Covering a molecule with small reduced density matrices: 9 electrons in 8 orbitals of the radical cation of glycolic acid with its C3–O5 bond stretched to 2.45 Å

C₂H₄O₃⁺, the radical cation of glycolic acid (SMILES OCC(=O)O, with its heavy atoms numbered from the left), with its C3–O5 bond stretched from 1.27 to 2.45 Å. Bond lengths in Å: C3–O4 1.17; O5–H9 0.98. We keep 9 electrons in 8 atom-centred combinations of ROHF/6-31G orbitals of the doublet, and freeze the other 30. They are 1 = sp(O5→H9), 2 = s(H9), 3 = sp(O5), 4 = p(C3), 5 = p(O4), 6 = p′(C3), 7 = p′(O4), 8 = p(O5).

H = Σ h_pq E_pq + ½ Σ (pq|rs)(E_pq E_rs − δ_qr E_ps), where E_pq = a_p†a_q + b_p†b_q, and a and b annihilate up and down electrons. Our bounds are for this finite model, defined by these rounded integrals, with h_pq = h_qp, (pq|rs) = (qp|rs) = (rs|pq) and all others zero. Repulsion integrals under 3 were replaced by their mean field. All energies are in millihartree.
h11 = −4527, h22 = −2884, h33 = −4525, h44 = −3035, h55 = −3445, h66 = −2920, h77 = −3464, h88 = −4139, h12 = −410, h13 = −308, h14 = 1, h15 = −6, h18 = 20, h23 = −230, h24 = −15, h25 = 3, h26 = 1, h28 = 25, h34 = −22, h35 = 7, h36 = 1, h38 = 60, h45 = −168, h46 = −4, h47 = 1, h48 = 2, h56 = 2, h57 = −1, h58 = −11, h67 = −157, h68 = −2
(11|11) = 1044, (11|22) = 536, (11|33) = 710, (11|44) = 221, (11|55) = 151, (11|66) = 203, (11|77) = 150, (11|88) = 791, (22|22) = 783, (22|33) = 369, (22|44) = 183, (22|55) = 138, (22|66) = 169, (22|77) = 137, (22|88) = 421, (33|33) = 873, (33|44) = 243, (33|55) = 158, (33|66) = 226, (33|77) = 158, (33|88) = 747, (44|44) = 679, (44|55) = 378, (44|66) = 590, (44|77) = 371, (44|88) = 235, (55|55) = 825, (55|66) = 366, (55|77) = 750, (55|88) = 156, (66|66) = 647, (66|77) = 374, (66|88) = 215, (77|77) = 844, (77|88) = 155, (88|88) = 803
(12|12) = 18, (13|13) = 54, (18|18) = 78, (23|23) = 15, (28|28) = 6, (38|38) = 125, (45|45) = 5, (46|46) = 36, (57|57) = 42, (67|67) = 5
(11|12) = −4, (11|13) = 75, (11|14) = 4, (11|18) = 3, (11|23) = 5, (11|48) = 14, (22|12) = 44, (22|13) = 39, (22|23) = −58, (22|24) = −6, (22|25) = 4, (22|28) = −3, (22|34) = 3, (22|38) = −3, (22|48) = 4, (33|12) = −32, (33|13) = −49, (33|18) = −7, (33|23) = 53, (33|35) = 3, (33|38) = −4, (33|45) = −3, (33|48) = 10, (33|67) = −3, (44|13) = −6, (44|18) = −10, (44|23) = 9, (44|24) = −4, (44|28) = −9, (44|34) = −12, (44|38) = −30, (44|45) = −7, (44|48) = 4, (55|18) = −5, (55|23) = 3, (55|28) = −5, (55|34) = −7, (55|38) = −14, (55|45) = −14, (55|67) = −12, (66|13) = −7, (66|18) = −7, (66|23) = 8, (66|24) = −3, (66|28) = −7, (66|34) = −10, (66|38) = −24, (66|45) = −6, (66|48) = 4, (77|18) = −5, (77|23) = 3, (77|28) = −5, (77|34) = −6, (77|38) = −14, (77|45) = −12, (77|48) = 3, (77|67) = −14, (88|12) = −16, (88|13) = 32, (88|14) = 3, (88|18) = 6, (88|23) = 25, (88|38) = 10, (88|45) = −3, (88|48) = 12
(12|13) = 8, (12|23) = −8, (13|23) = −16, (13|38) = −6, (14|18) = 3, (14|38) = 3, (18|28) = 4, (18|38) = 54, (28|38) = 10, (38|48) = 4, (45|67) = 3, (46|57) = 4

We want to raise a lower bound on the energy E of the lowest doublet by treating small clusters of orbitals exactly. Which clusters should they be, and how much does it matter that they agree where they overlap? The variational 2-RDM (two-electron reduced density matrix) lower bound, or bootstrap, is a semidefinite program. Its unknowns are the one- and two-body moments (expectation values), and it minimizes ⟨H⟩ under conditions that the true state meets. The moments that it finds, the minimizer, need not be those of any state. They can be taken real, and averaged over spin rotations. For an open shell, averaging over rotations makes the program smaller but the bound weaker. We start with the sum rules ⟨N⟩ = 9, ⟨E_pq N⟩ = 9⟨E_pq⟩ and ⟨S²⟩ = ¾, and with ⟨O†O⟩ ≥ 0 for every O that removes two electrons (the P condition), adds two (Q) or moves one (G). At each step we try several further conditions, and keep the cheapest that gains at least nine tenths as much as the best.

For orbital 1, say, α1 = a1†a1, β1 = b1†b1, α1′ = 1 − α1, n1 = E11, m1 = 2 − n1, q1 = n1 − 1, S1 is its spin, and z1 and s1 project on zero and single occupation. A configuration lists the number of electrons in each orbital. The upper bound comes from a trial state, here the lowest doublet eigenvector, at −22511.587. Its main configurations, with their weights rounded down, are 11211021 14.9%, 11202111 13.4%, 20211021 11.9%, 11211111 11.8%, 20202111 10.8%, 20211111 9.2%. Numbers are computed in floating point unless they are called proved. Proved bounds are rounded outwards. Unproved energies and gains can be off by 1 in their last digit, as we round them so that they add up. Working uses the printed numbers, an expectation value given without working uses the unrounded moments, and a 0 may be a small number rounded.

Step 1. P, Q and G give −22519.928, which leaves a gap of 8.341. We show a few of the moments, rounded, in units of 10⁻⁴. We mostly pick ones that differ a lot from the trial state's, or that a test below depends on.
moment | meaning | trial state | minimizer
s1 | sp(O5→H9) singly occupied | 5186 | 5215
q1m3 | excess electrons in sp(O5→H9) times holes in sp(O5) | 58 | 88
S4·S8 | spin correlation of p(C3) and p(O5) | −111 | −650
S6·S8 | spin correlation of p′(C3) and p(O5) | −8 | 191
S7·S8 | spin correlation of p′(O4) and p(O5) | 9 | 96
E13 | an electron from sp(O5) to sp(O5→H9) | 98 | 121
E84 | an electron from p(C3) to p(O5) | −998 | −1310
Against the trial state, the minimizer changes the terms of H that move no electrons by −8.55. Among the others, it saves most on moving an electron from p(C3) to p(O5) (−3.51), then an electron from sp(O5) to sp(O5→H9) (−2.00).

Erdahl's T1 condition is ⟨O†O + OO†⟩ ≥ 0 for any sum O of products of three annihilators. The three-body terms cancel. T2 is like T1, but for products of a creator followed by two annihilators. The negative eigenvalues of the whole T1 matrix, over spin orbitals, add up to −4233 in those units, with most weight on products of the orbitals 458 (11%), 678 (9%), 257 (5%) and 478 (5%). Those of T2 add up to −17287, led by 8†45 (2%), 4†48 (2%), 8†67 (2%) and 6†27 (2%).

To find the numbered tests, we scan thousands of simple inequalities at the minimizer, and pick a few that it breaks, favouring short ones with a large estimated gain.

(1) An odd number of electrons in p′(C3), p′(O4) and p(O5) leaves a net spin. With Y = q6 + q7 + q8 and T = S6 + S7 − S8, Y + 2Tz is odd, so its square is at least 1, and averaging over rotations gives 3Y² + 4T² ≥ 3.
⟨Y²⟩ = ⟨3 − s6 − s7 − s8 + 2 q6q7 + 2 q6q8 + 2 q7q8⟩ = 30000 − 5196 − 5187 − 9823 + 2(−4804) + 2(63) + 2(−60) = 192
⟨T²⟩ = ⟨¾ s6 + ¾ s7 + ¾ s8 + 2 S6·S7 − 2 S6·S8 − 2 S7·S8⟩ = ¾(5196) + ¾(5187) + ¾(9823) + 2(−3868) − 2(191) − 2(96) = 6844.5
⟨3Y² + 4T² − 3⟩ = 3(192) + 4(6844.5) − 30000 = −2046, which is impossible. The trial state gives 160.

(2) X = m3 − q1 − q2, or 4 less the electrons in sp(O5→H9), s(H9) and sp(O5), takes integer values, so X² ≥ X.
⟨X⟩ = ⟨m3 − q1 − q2⟩ = 170 − 3530 − (−3533) = 173
⟨X²⟩ = ⟨2 + m3 − s1 − s2 + 2 z3 + 2 q1q2 − 2 q1m3 − 2 q2m3⟩ = 20000 + 170 − 5215 − 5206 + 2(16) + 2(−4761) − 2(88) − 2(−32) = 147
⟨½X(X − 1)⟩ = ½(147) − ½(173) = −13, which is impossible. The trial state gives 2.7.

We can ask that a few orbitals have a positive reduced density matrix, with only the electron numbers and spins that the other orbitals can complete. Its higher moments are new unknowns, shared with any other condition on those orbitals.
A condition's cost is its number of Lagrange multipliers: one for an equation or inequality, and r(r + 1)/2 for each spin block with r rows, which makes 6304 for P, Q and G. Its least eigenvalue is that of its matrix at the current minimizer, in the moments' units, with a row for each distinct product of operators. Its gain is the rise in the bound when we add it and solve again. A density matrix has a row for each allowed state. Higher moments are chosen to make the least eigenvalue as large as possible, even where kept conditions share them.
We rank the small sets of orbitals by an estimate of their gain, and try the leading ones and a few others. Once we have kept two sets of four orbitals, we rank only sets of three, and try a set of four only if a test points to it or it was a runner-up in the last step.
condition | cost | least eigenvalue | gain
density matrix of {1,2,3} | 105 | −1.2 | 0.628
density matrix of {1,2,8} | 105 | −5.2 | 1.658
density matrix of {1,6,8} | 105 | 2.3 | 0.000
density matrix of {6,7,8} | 105 | −17 | 0.356
density matrix of {1,2,3,8} | 944 | −1.5 | 3.257
density matrix of {1,2,4,8} | 944 | −1.4 | 2.200
We keep the density matrix of {1,2,3,8}, and the gap falls to 5.084.

T2′ extends T2 by letting each of its two squares add its own single annihilators, on any of the same orbitals, to O. Braces limit O to some orbitals. Doublet or quartet limits O to that spin. An independent density matrix keeps its higher moments to itself, which matters only if it has two or more orbitals in common with another. Three-positivity is ⟨O†O⟩ ≥ 0 for every O with terms of degree one and three, with the three-body moments as new unknowns.
How much of that density matrix was needed? Each of these follows from it, and is tried in its place.
condition | cost | least eigenvalue | gain | part of its gain
T1 on {1,2,3,8} | 220 | −52 | 1.493 | 46%
quartet T2 on {1,2,3,8} | 300 | −21 | 1.098 | 34%
density matrices of {1,2,3}, {1,2,8}, {1,3,8} and {2,3,8} | 420 | −5.2 | 2.273 | 70%
independent density matrices of {1,2,3}, {1,2,8}, {1,3,8} and {2,3,8} | 420 | – | 2.212 | 68%
T2′ on {1,2,3,8} | 2928 | −71 | 2.917 | 90%
T1 on {1,2,3,8} plus T2′ on {1,2,3,8} | 3148 | – | 2.952 | 91%
three-positivity on {1,2,3,8} | 5732 | −60 | 3.219 | 99%

Step 2.
moment | meaning | trial state | minimizer
S4·S8 | spin correlation of p(C3) and p(O5) | −111 | −662
S6·S8 | spin correlation of p′(C3) and p(O5) | −8 | 198
S7·S8 | spin correlation of p′(O4) and p(O5) | 9 | 112
E84 | an electron from p(C3) to p(O5) | −998 | −1230
E84q6 | an electron from p(C3) to p(O5), times excess electrons in p′(C3) | 407 | 577

(3) This tests the amplitude for moving an electron from p(C3) to p(O5) with the T1 operators u = a6a7b8 and v = b4a6a7, writing (u,v) for ⟨u†v + vu†⟩.
(u,u) = ⟨α6α7β8 + α6′α7′β8′⟩ = ⟨¼ + ¼ q6q7 + ¼ q6q8 + ¼ q7q8 + ⅓ S6·S7 − ⅓ S6·S8 − ⅓ S7·S8⟩ = 2500 + ¼(−4812) + ¼(38) + ¼(−36) + ⅓(−3865) − ⅓(198) − ⅓(112) ≈ −94, which is already impossible
(v,v) = ⟨β4α6α7 + β4′α6′α7′⟩ = ⟨¼ + ¼ q4q6 + ¼ q4q7 + ¼ q6q7 − ⅓ S4·S6 − ⅓ S4·S7 + ⅓ S6·S7⟩ = 2500 + ¼(258) + ¼(−262) + ¼(−4812) − ⅓(198) − ⅓(−220) + ⅓(−3865) = 15
(u,v) = ⟨−b8†b4 + b8†b4α6 + b8†b4α7⟩ = ⟨⅙ E84 + ⅓ E84q6 + ⅓ E84q7 + ⅙ E64E86 + ⅙ E74E87⟩ = ⅙(−1230) + ⅓(577) + ⅓(−494) + ⅙(379) + ⅙(843) ≈ 26.3
For O = 3u − v, (O,O) = 9(−94) + 15 − 6(26.3) ≈ −989, which is impossible. The trial state gives 70.

(4) This tests the spins and occupations of p′(C3), p′(O4) and p(O5) with the T2 operators u = a8†a6a7 and v = b8†b6a7.
(u,u) = ⟨α6α7α8′ + α6′α7′α8⟩ = ⟨¼ + ¼ q6q7 − ¼ q6q8 − ¼ q7q8 + ⅓ S6·S7 − ⅓ S6·S8 − ⅓ S7·S8⟩ = 2500 + ¼(−4812) − ¼(38) − ¼(−36) + ⅓(−3865) − ⅓(198) − ⅓(112) ≈ −95, which is already impossible
(v,v) = ⟨β6α7β8′ + β6′α7′β8⟩ = ⟨¼ + ¼ q6q7 − ¼ q6q8 − ¼ q7q8 − ⅓ S6·S7 − ⅓ S6·S8 + ⅓ S7·S8⟩ = 2500 + ¼(−4812) − ¼(38) − ¼(−36) − ⅓(−3865) − ⅓(198) + ⅓(112) ≈ 2556
(u,v) = ⟨a6†b8†b6a8⟩ = ⟨−⅔ S6·S8⟩ = −⅔(198) = −132
For O = 20u + v, (O,O) = 400(−95) + 2556 + 40(−132) = −40724, which is impossible. The trial state gives 5474.

condition | cost | least eigenvalue | gain if independent | gain
density matrix of {1,5,7} | 105 | 23 | – | 0.000
density matrix of {4,5,8} | 105 | −7.9 | – | 0.360
density matrix of {5,6,7} | 105 | −1.2 | – | 0.848
density matrix of {6,7,8} | 105 | −19 | – | 0.348
density matrix of {1,2,4,8} | 944 | −0.76 | 0.212 | 0.318
density matrix of {3,4,5,8} | 944 | −2.7 | 0.673 | 0.695
density matrix of {4,6,7,8} | 944 | −4.8 | – | 0.848
density matrix of {5,6,7,8} | 944 | −4.7 | – | 1.356
We keep the density matrix of {5,6,7,8}, and the gap falls to 3.728.

Step 3.
moment | meaning | trial state | minimizer
S1·S4 | spin correlation of sp(O5→H9) and p(C3) | −9 | −32
S4·S8 | spin correlation of p(C3) and p(O5) | −111 | −372
S5·S8 | spin correlation of p(O4) and p(O5) | 109 | 352
E13 | an electron from sp(O5) to sp(O5→H9) | 98 | 117
E84 | an electron from p(C3) to p(O5) | −998 | −1152

The negative eigenvalues of T1 add up to −2695, led by 257 (5%), 458 (5%), 146 (4%) and 247 (4%). Those of T2 add up to −11825, led by 6†27 (3%), 7†16 (2%), 6†67 (2%) and 7†67 (2%).

condition | cost | least eigenvalue | gain if independent | gain
density matrix of {3,4,6} | 105 | 0.34 | – | 0.000
density matrix of {4,5,6} | 105 | −0.99 | 0.585 | 0.610
density matrix of {4,5,8} | 105 | −5.9 | 0.174 | 0.178
density matrix of {4,6,7} | 105 | −0.65 | 0.063 | 0.067
We keep the density matrix of {4,5,6}, and the gap falls to 3.118.

Step 4.
moment | meaning | trial state | minimizer
S4·S6 | spin correlation of p(C3) and p′(C3) | 147 | 184
S4·S8 | spin correlation of p(C3) and p(O5) | −111 | −394
S5·S8 | spin correlation of p(O4) and p(O5) | 109 | 356
E13 | an electron from sp(O5) to sp(O5→H9) | 98 | 120
E84 | an electron from p(C3) to p(O5) | −998 | −1174
Against the trial state, the minimizer changes the terms of H that move no electrons by −1.16. Among the others, it saves most on moving an electron from p(C3) to p(O5) (−2.09), then an electron from sp(O5) to sp(O5→H9) (−1.47), then an electron from sp(O5) to p(C3) (−0.67).

condition | cost | least eigenvalue | gain if independent | gain
density matrix of {3,4,8} | 105 | −0.82 | 0.097 | 0.191
density matrix of {3,5,6} | 105 | 0.58 | 0.000 | 0.000
density matrix of {4,5,8} | 105 | −4.1 | 0.131 | 0.180
density matrix of {4,6,7} | 105 | −1.0 | 0.095 | 0.117
The last addition has raised the gain of the density matrix of {4,6,7} from 0.067 to 0.117. We keep the density matrix of {3,4,8}, and the gap falls to 2.927.

Step 5.
moment | meaning | trial state | minimizer
S4·S6 | spin correlation of p(C3) and p′(C3) | 147 | 183
S4·S8 | spin correlation of p(C3) and p(O5) | −111 | −379
S5·S8 | spin correlation of p(O4) and p(O5) | 109 | 344
E13 | an electron from sp(O5) to sp(O5→H9) | 98 | 122
E84 | an electron from p(C3) to p(O5) | −998 | −1156

The negative eigenvalues of T1 add up to −3052, led by 257 (5%), 458 (4%), 146 (4%) and 145 (4%). Those of T2 add up to −13098, led by 6†27 (2%), 4†45 (2%), 7†16 (2%) and 6†67 (2%).

condition | cost | least eigenvalue | gain if independent | gain
density matrix of {2,6,7} | 105 | −0.14 | 0.000 | 0.000
density matrix of {3,4,5} | 105 | 0.01 | 0.000 | 0.001
density matrix of {4,5,8} | 105 | −3.6 | 0.097 | 0.131
density matrix of {4,6,7} | 105 | −1.2 | 0.148 | 0.172
The last addition has raised the gain of the density matrix of {4,6,7} from 0.117 to 0.172. We keep the density matrix of {4,6,7}, and the gap falls to 2.755.

These five additions cost 2203. Leaving out each addition in turn would lose 3.422, 1.390, 0.708, 0.246 and 0.172. For comparison, P, Q and G would leave 4.318 with all of T1 at a cost of 15792, or 0.825 with all of T2′ at a cost of 164856.

For the member of the multiplet with Sz = S, which S₊ annihilates, instead of the average over rotations, P, Q and G alone would cost 18200 and leave an energy gap of 4.530.

For the conditions that we kept, the Lagrange multipliers write H as a constant plus terms with nonnegative expectation values (a sum-of-squares certificate, too long to print). Rounding them and the trial state, checking in exact arithmetic and rounding the result outwards proves −22514.343 ≤ E ≤ −22511.587.
Evaluating the certificate in the trial state shows where the remaining gap is, rounded so as to add up: 0.057 in P, 0.347 in Q, 1.856 in G, 0.187 in the density matrix of {1,2,3,8}, 0.073 in the density matrix of {5,6,7,8}, 0.117 in the density matrix of {4,5,6}, 0.079 in the density matrix of {3,4,8} and 0.039 in the density matrix of {4,6,7}.